Handy–Bessis bounds for the well x⁴ + 0.5x² + 0.5x

A particle on the whole line has H = p² + V, with V = x⁴ + 0.5x² + 0.5x and ħ = 2m = 1. Bound the lowest level, E₀.

Bounds, including derived ones, are rounded outwards (lower ones down, upper ones up). Widths come from the printed numbers.

The lowest state has no node, so μₜ = ∫xᵗψ dx are the moments of a positive measure. For a test function h, (H − E)h = R with
  R = −h″ + (x⁴ + 0.5x² + 0.5x − E)h.
At E = E₀, ∫Rψ dx = 0. Taking h = xᵗ gives
  μₜ₊₄ + 0.5μₜ₊₂ + 0.5μₜ₊₁ − Eμₜ − t(t − 1)μₜ₋₂ = 0
With μ₀ = 1, in terms of E, μ₁, μ₂ and μ₃,
  μ₄ = E − 0.5μ₁ − 0.5μ₂
  μ₅ = Eμ₁ − 0.5μ₂ − 0.5μ₃
  μ₆ = 2 − 0.5E + 0.25μ₁ + 0.25μ₂ + Eμ₂ − 0.5μ₃
  μ₇ = −0.5E + 6.25μ₁ − 0.5Eμ₁ + 0.5μ₂ + 0.25μ₃ + Eμ₃

Their Hankel matrix must be positive. For instance,
  μ₂μ₄ − μ₃² = Eμ₂ − 0.5μ₁μ₂ − 0.5μ₂² − μ₃² ≥ 0
Where that fails, some h has R > 0, which the integral above forbids at E₀. At E = 0.8,
  h = x⁴ + x³ − 6x² − 2x + 14
  h″ = 12x² + 6x − 12
  R = x⁸ + x⁷ − 5.5x⁶ − x⁵ + 10.7x⁴ − 4.8x³ − 1.2x² + 2.6x + 0.8
R is positive, with minimum 0.10 at x ≈ −0.348. As h > 0 too, the local energy E + R/h exceeds E, and E₀ > 0.8 (Barta).
At E = 1.4,
  h = x⁶ + x⁵ − 10x⁴ − 6x³ + 41x² + 11x − 59.5
  h″ = 30x⁴ + 20x³ − 120x² − 36x + 82
  R = x¹⁰ + x⁹ − 9.5x⁸ − 5x⁷ + 35.1x⁶ + 1.6x⁵ − 58x⁴ + 14.4x³ + 38.35x² − 9.15x + 1.3
R is positive, with minimum 0.77 at x ≈ 0.116. Here h changes sign at x ≈ −1.86 and 1.59. Kept only where h < 0, so that hR < 0, the test function is a trial state of energy below E, so E₀ < 1.4.
The table has the best bounds found as more moments are used, each with an exactly checked h. Diagonalization guides the search for E. The interval's width is relative to the first excitation energy, E₁ − E₀ ≈ 3.02.

moments up to | matrix size | E₀ | width | seconds
x⁴ | 3 | ≥ −0.1 | — | 0.02
x⁶ | 4 | ≥ −0.1 | — | 0.01
x⁸ | 5 | ≥ 0.92 | — | 0.02
x¹⁰ | 6 | [1.00, 1.33] | 0.11 | 0.03
x¹² | 7 | [1.10, 1.28] | 0.060 | 0.04
x¹⁴ | 8 | [1.175, 1.28] | 0.035 | 0.05
x¹⁶ | 9 | [1.175, 1.216] | 0.014 | 0.05
x²⁰ | 11 | [1.2047, 1.2072] | 8.3×10⁻⁴ | 0.08
x²⁴ | 13 | [1.20575, 1.20637] | 2.1×10⁻⁴ | 0.1
x²⁸ | 15 | [1.205894, 1.205940] | 1.5×10⁻⁵ | 0.2
x³² | 17 | [1.205903, 1.2059108] | 2.6×10⁻⁶ | 0.2
x⁴⁰ | 21 | [1.20590853, 1.20590863] | 3.3×10⁻⁸ | 0.4

Any positive factor may multiply both the measure and the test function, which changes the recursion. With moments up to x¹⁰, and factors scaled to the diagonalized state's size:

factor | E₀ | width
exp(−0.3x²) | [1.13, 1.38] | 0.083
exp(−0.8x²) | [1.167, 1.223] | 0.019
exp(−2x²) | [−8.0, 1.52] | 3.2

With the factor exp(−0.8x²),
  R = −h″ + 3.2xh′ + (x⁴ − 2.06x² + 0.5x + 1.6 − E)h
  μₜ₊₄ − 2.06μₜ₊₂ + 0.5μₜ₊₁ + [1.6(2t + 1) − E]μₜ − t(t − 1)μₜ₋₂ = 0
At E = 1.15,
  h = x⁶ + x⁵ − 10x⁴ − 3x³ + 30x² − 25x + 135
  h′ = 6x⁵ + 5x⁴ − 40x³ − 9x² + 60x − 25
  h″ = 30x⁴ + 20x³ − 120x² − 18x + 60
  R = x¹⁰ + x⁹ − 12.06x⁸ − 4.56x⁷ + 70.75x⁶ − 7.37x⁵ − 90.8x⁴ + 16.35x³ + 34.9x² − 5.75x + 0.75
R is positive, with minimum 0.52 at x ≈ 0.0805. Also h > 0, so E₀ > 1.15.
At E = 1.28,
  h = x⁴ − 2x² + 1.9x − 11
  h′ = 4x³ − 4x + 1.9
  h″ = 12x² − 4
  R = x⁸ − 4.06x⁶ + 2.4x⁵ + 6.24x⁴ − 4.914x³ − 1.83x² + 1.188x + 0.48
R is positive, with minimum 0.12 at x ≈ −0.341. Here h changes sign at x ≈ −2.24 and 1.97, so E₀ < 1.28.

moments up to | E₀ with this factor | width | seconds
x⁴ | ≥ 0.01 | — | 0.02
x⁶ | [1.01, 2.0] | 0.33 | 0.03
x⁸ | [1.02, 1.26] | 0.079 | 0.03
x¹⁰ | [1.167, 1.223] | 0.019 | 0.04
x¹² | [1.2030, 1.223] | 0.0066 | 0.04
x¹⁴ | [1.2037, 1.2073] | 0.0012 | 0.05
x¹⁶ | [1.2051, 1.20615] | 3.5×10⁻⁴ | 0.06
x²⁰ | [1.205890, 1.205936] | 1.5×10⁻⁵ | 0.08
x²⁴ | [1.2059078, 1.2059119] | 1.4×10⁻⁶ | 0.1
x²⁸ | [1.20590834, 1.20590862] | 9.3×10⁻⁸ | 0.2

Together, these bounds put E₀ in [1.20590853, 1.20590862]. E₀ is concave in the coefficient of x⁴ in V, with slope ⟨x⁴⟩. The same method gives E₀ ≥ 1.1733065 at 0.9 and E₀ ≥ 1.2365881 at 1.1. The chords to E₀ ≤ 1.20590862 at 1 put ⟨x⁴⟩ in [0.306, 0.327], and diagonalization gives 0.316.

Perturbation theory about the oscillator 2.56x², whose lowest state is exp(−0.8x²), multiplies that state by 1 + h₁ + h₂ + …, with
  h₁ = (−400x + 449x² − 200x⁴)/2560
  h₂ = (−1194000x + 1704195x² − 1355200x³ + 800106x⁴ + 960000x⁵ − 677600x⁶ + 240000x⁸)/78643200
Its partial sums, of the terms as rounded, compare with the best bounds on E₀ as follows.

order | energy term | sum | (sum − nearer bound)/(E₁ − E₀)
0 and 1 | 1599/1280 ≈ 1.2492188 | 1.2492188 | 0.014
2 | ≈ −0.0433399 | 1.2058789 | −9.8×10⁻⁶
3 | ≈ 0.0051725 | 1.2110514 | 0.0017
4 | ≈ −0.0120511 | 1.1990003 | −0.0023
5 | ≈ 0.0191215 | 1.2181218 | 0.0040
6 | ≈ −0.0382305 | 1.1798913 | −0.0086

Let E* be the lowest level for V = x⁴ + 0.5x² + 0.25x. With test functions exp(−0.8x²) h,
  R = −h″ + 3.2xh′ + (x⁴ − 2.06x² + 0.25x + 1.6 − E)h
  μₜ₊₄ − 2.06μₜ₊₂ + 0.25μₜ₊₁ + [1.6(2t + 1) − E]μₜ − t(t − 1)μₜ₋₂ = 0
  μ₄ = −1.6 + E − 0.25μ₁ + 2.06μ₂
  μ₅ = −4.8μ₁ + Eμ₁ − 0.25μ₂ + 2.06μ₃
  μ₆ = (−6480 + 10300E − 2575μ₁ − 18782μ₂ + 5000Eμ₂ − 1250μ₃)/5000
At E = 1.18,
  h = x⁶ − 12x⁴ − 2x³ + 33x² − 16x + 160
  h′ = 6x⁵ − 48x³ − 6x² + 66x − 16
  h″ = 30x⁴ − 144x² − 12x + 66
  R = x¹⁰ − 14.06x⁸ − 1.75x⁷ + 77.34x⁶ − 14.88x⁵ − 97.12x⁴ + 21.17x³ + 35.46x² − 5.92x + 1.2
R is positive, with minimum 0.84 at x ≈ −0.859. Also h > 0, so E* > 1.18.
At E = 1.26,
  h = x⁴ − 2.2x² + x − 12.3
  h′ = 4x³ − 4.4x + 1
  h″ = 12x² − 4.4
  R = x⁸ − 4.26x⁶ + 1.25x⁵ + 5.372x⁴ − 2.61x³ − 1.24x² + 0.465x + 0.218
R is positive, with minimum 0.075 at x ≈ −0.305. Here h changes sign at x ≈ −2.25 and 2.12, so E* < 1.26.
Moments up to x²⁸ put E* in [1.22647360, 1.22647384], and E* − E₀ in [0.02056498, 0.02056531].